Delsarte–Yudin bounds for 66 particles on the sphere S⁷ with the Riesz repulsion 1/r⁴

N = 66 classical particles lie on the unit sphere in ℝ⁸, and r is the chord between two. The energy E sums 1/r⁴ over all 2145 pairs, and E₀ is its minimum.

Bounds are rounded outwards (lower ones down, upper ones up). Gaps come from the printed bounds, and shares of the gap are rounded so that they add up.

With t = x·y = 1 − r²/2, a pair has f(t) = 1/(2 − 2t)². The zonal polynomials of S⁷ are P₁ = t, P₂ = (8t² − 1)/7, P₃ = (10t³ − 3t)/7, P₄ = (40t⁴ − 20t² + 1)/21, P₅ = (56t⁵ − 40t³ + 5t)/21, … By the addition theorem, each structure factor S_k = 1 + (1/33) Σ_pairs P_k(t) is a sum of squares. For h = Σ c_k P_k,
E = 2178 c₀ − 33 h(1) + Σ_pairs (f − h) + 33 Σ_(k≥1) c_k S_k,
so E₀ ≥ 2178 c₀ − 33 h(1) if h ≤ f and c₁, c₂, … ≥ 0.

Where should h touch f? The uniform moments are ⟨t^j⟩ = 0, 1/8, 0, 3/80, 0, … If S₁ to S_m vanished, a particle's 65 partners would have Σ t^j = 66⟨t^j⟩ − 1 = −1, 29/4, −1, 59/40, −1, … up to j = m. Rule m, the Gauss or Radau quadrature for these sums, puts w partners at each root t of a polynomial. As f's derivatives are nonnegative, its Hermite interpolant there is an h ≤ f. Each has c_k ≥ 0, and proves E₀ ≥ 33 Σ w f. The last column is the rule's own 1 + Σ w P_(m+1)(t), which no real configuration can make negative. All entries are calculated from the unrounded t and w.
m | polynomial | t (w) | f(t) | lower bound | S_(m+1)
1 | 65t + 1 | −0.015 (65) | 0.2425 | 520 | −8.3
2 | (t + 1)(256t − 25) | −1 (6.69), 0.098 (58.31) | 0.06250, 0.3070 | 604 | −8.1
3 | 228t² + 28t − 25 | −0.398 (28.06), 0.275 (36.94) | 0.1279, 0.4761 | 698.8 | −1.1
4 | (t + 1)(250t² + 6t − 25) | −1 (0.83), −0.328 (31.14), 0.304 (33.03) | 0.06250, 0.1417, 0.5168 | 710.57 | 0.37
At m = 5, 110t³ + 140t² − 5t − 14 has a root outside (−1, 1). Rule 4 has S₆ = 3.3, S₇ = 0.027, S₈ = 1.0, S₉ = 0.24, S₁₀ = 2.1, and nothing negative up to k = 18, so by duality those degrees add nothing.

For an explicit h of degree 4, round the nodes to −1, −0.3, −0.3, 0.3, 0.3 (doubled where h is tangent). Calculated unrounded and shown to 5 decimals, f's divided differences are
order 0: 0.0625, 0.14793, 0.14793, 0.5102, 0.5102
order 1: 0.12204, 0.22758, 0.60379, 1.45773
order 2: 0.15077, 0.62701, 1.42322
order 3: 0.36634, 1.32701
order 4: 0.73898
h = 0.0625 + 0.12204(t + 1) + 0.15077(t + 1)(t + 0.3) + 0.36634(t + 1)(t + 0.3)² + 0.73898(t + 1)(t + 0.3)²(t − 0.3)
= 0.24279 + 0.48436t + 0.8921t² + 1.32701t³ + 0.73898t⁴
= 0.38202 + 0.88246 P₁ + 1.10389 P₂ + 0.92891 P₃ + 0.38797 P₄.
Here f − h = (t + 1)(t + 0.3)²(t − 0.3)² f⁽⁵⁾(ξ)/120 ≥ 0, h(1) = 3.68525 and E₀ ≥ 710.4.

The best of 1000 numerical descents has, numerically, 8 kinds of site, with t from −1 to 0.460. Its verified energy gives 710.57 ≤ E₀ ≤ 715.77. Random positions average 1072.5, so the correlation energy (the amount that the upper bound saves) is 356.7. Relative to the correlation energy, the gap is 55% at degree 1, 31% at 2, 4.8% at 3 and 1.5% at 4.

Of the remaining gap of 5.20, Σ (f − h) supplies 59.5% (all shares are uncertified, and from unrounded values). Here the trial's pairs are assigned to the relaxed optimum's nearest shell in t:
r | partners, relaxed | partners, trial | share of gap
1.179 | 33.0 | 32.36 | 37.8%
1.630 | 31.1 | 31.73 | 18.0%
2.000 | 0.83 | 0.91 | 3.7%
The S_k supply 40.5%. Forbidding P_k at degree 4 adds the last column to the relative gap. A 0 means zero within the solvers' tolerance.
k | c_k | relaxed S_k | trial S_k | share of gap | loss
1 | 0.881 | 0 | 4.9×10⁻⁵ | 0.1% | 133%
2 | 1.11 | 0 | 0.011 | 7.8% | 53%
3 | 0.922 | 0 | 0.0086 | 5.0% | 30%
4 | 0.375 | 0 | 0.12 | 27.6% | 3.3%

No slack term can exceed the gap, so a ground state has every r ≥ 0.6 (by interval bounds on the last f − h; the trial's least is 1.040) and S₁ ≤ 5.20/(33c₁) ≤ 0.18, or |Σx| ≤ 3.5.